How low can the lattice energy of rigid-ion SrZrF₆ be, over all crystal structures?

Ions are modelled as classical hard spheres with central point charges: Sr²⁺ of radius 1.2 Å, Zr⁴⁺ of radius 0.75 Å and F⁻ of radius 1.35 Å. Two ions that don't overlap have the energy Z_i Z_j/r, with r in Å, so the unit is e²/(4πε₀ Å), about 14.4 eV. The radii only define a model, which needn't reproduce a real compound. Bound E₀, the infimum of the Ewald energy per formula unit over all periodic arrangements with the composition SrZrF₆, at any density and with any cell.

Bounds are rounded outwards (lower ones down, upper ones up), and the separate crystals' energies up. Gaps come from the printed bounds, as does the final percentage saved, which is rounded up.

Onsager spreads each charge over its ion's surface. By Newton's theorem no pair energy changes, and the total with the self-energies Z²/(2R) is a nonnegative field energy. So E₀ ≥ −(4/1.2 + 16/0.75 + 6/1.35)/2 ≈ −(3.3333 + 21.3333 + 4.4444)/2 ≥ −14.56. Shells of like sign may overlap, since that only lowers their repulsion. So the cations' shells can grow by δ if the anions' shrink by δ. The best δ solves 4/(1.2 + δ)² + 16/(0.75 + δ)² = 6/(1.35 − δ)², and δ = 0.58 gives E₀ ≥ −(4/1.78 + 16/1.33 + 6/0.77)/2 ≈ −(2.2472 + 12.0301 + 7.7922)/2 ≥ −11.04.

The contact distances are Sr–Sr 2.4, Sr–Zr 1.95, Sr–F 2.55, Zr–Zr 1.5, Zr–F 2.1, F–F 2.7, and the radius ratios are 0.89 and 0.56. Each structure type (or its antitype) below has its free parameters tuned within a range and is shrunk until ions touch. Only the nearest shells are listed.
type | F around Sr | F around Zr | touching, to 0.5% | volume (Å³) | E, at most
NaSbF₆ | 6 at 2.55, 24 at 5.11 | 6 at 2.10, 24 at 5.31 | Sr–F, Zr–F | 202 | −8.539
The first is Fm-3m with a = 9.307, Sr at (1/2, 1/2, 1/2), Zr at (0, 0, 0), F at (0.226, 0, 0). Separate crystals, SrF₂ (fluorite type, −1.9759) + ZrF₄ (SnF₄ type, −6.6276), give −8.603, which is lower.
The NaSbF₆ type lies 2.501 above the better smearing bound. No shells overlap in it, so all of that is field energy.

More generally, replace each pair energy by a smooth h_ij(r) that is no larger beyond contact. If the matrix of Fourier transforms ĥ_ij(k) is positive semidefinite, the sum of h over all pairs and self-pairs is a sum of squares over k, so E₀ ≥ −[h_SrSr(0) + h_ZrZr(0) + 6h_FF(0)]/2. A semidefinite program takes h_ij as a Gaussian-smoothed pair energy plus a polynomial in r² times a Gaussian, and interval arithmetic verifies it. Its dual is the relaxed optimum, a set of neighbour shells (uncertified, and counted only above 0.02 neighbours) that no crystal need have. Gaps are relative to the best lattice energy found.
method | F touching Sr | F touching Zr | h_SrSr(0), h_ZrZr(0), h_FF(0) | lower bound | gap | seconds (per Gaussian width)
ionic radii | – | – | 3.333, 21.333, 0.741 | −14.56 | 69% | –
shifted radii | – | – | 2.247, 12.030, 1.299 | −11.04 | 28% | –
degree 3 | 4.34 | 12.6 | 1.782, 8.890, 1.437 | −9.65 | 12% | 0.3
degree 7 | 4.9 | 10.3 | 1.7927, 8.9656, 1.3089 | −9.306 | 8.2% | 0.5
degree 15 | 4.86 | 10.2 | 1.78884, 8.96851, 1.30076 | −9.281 | 7.9% | 1.2
degree 23 | 4.87 | 10.1 | 1.7891, 8.9687, 1.3001 | −9.280 | 7.9% | 2.4
So −9.280 ≤ E₀ ≤ −8.603.

nearest shells | relaxed optimum | NaSbF₆ type
Sr around Sr | 1.87 at 5.86, 9.27 at 8.27 | 12 at 6.58, 6 at 9.31
Zr around Sr | 4.89 at 4.38, 3.76 at 6.68 | 6 at 4.65, 8 at 8.06
F around Sr | 4.87 at 2.55, 12.4 at 4.40 | 6 at 2.55, 24 at 5.11
Zr around Zr | 9.52 at 3.94, 2.75 at 4.84 | 12 at 6.58, 6 at 9.31
F around Zr | 10.1 at 2.10, 30.2 at 3.95 | 6 at 2.10, 24 at 5.31
F around F | 11.7 at 2.70, 14.2 at 4.11 | 4 at 2.97, 4 at 3.61
Without the hard cores between like charges, the bound falls to −9.95, and the optimum has F–F pairs at 2.05.

So forming SrZrF₆ from the separate crystals above can save at most 7.9% of their lattice energy.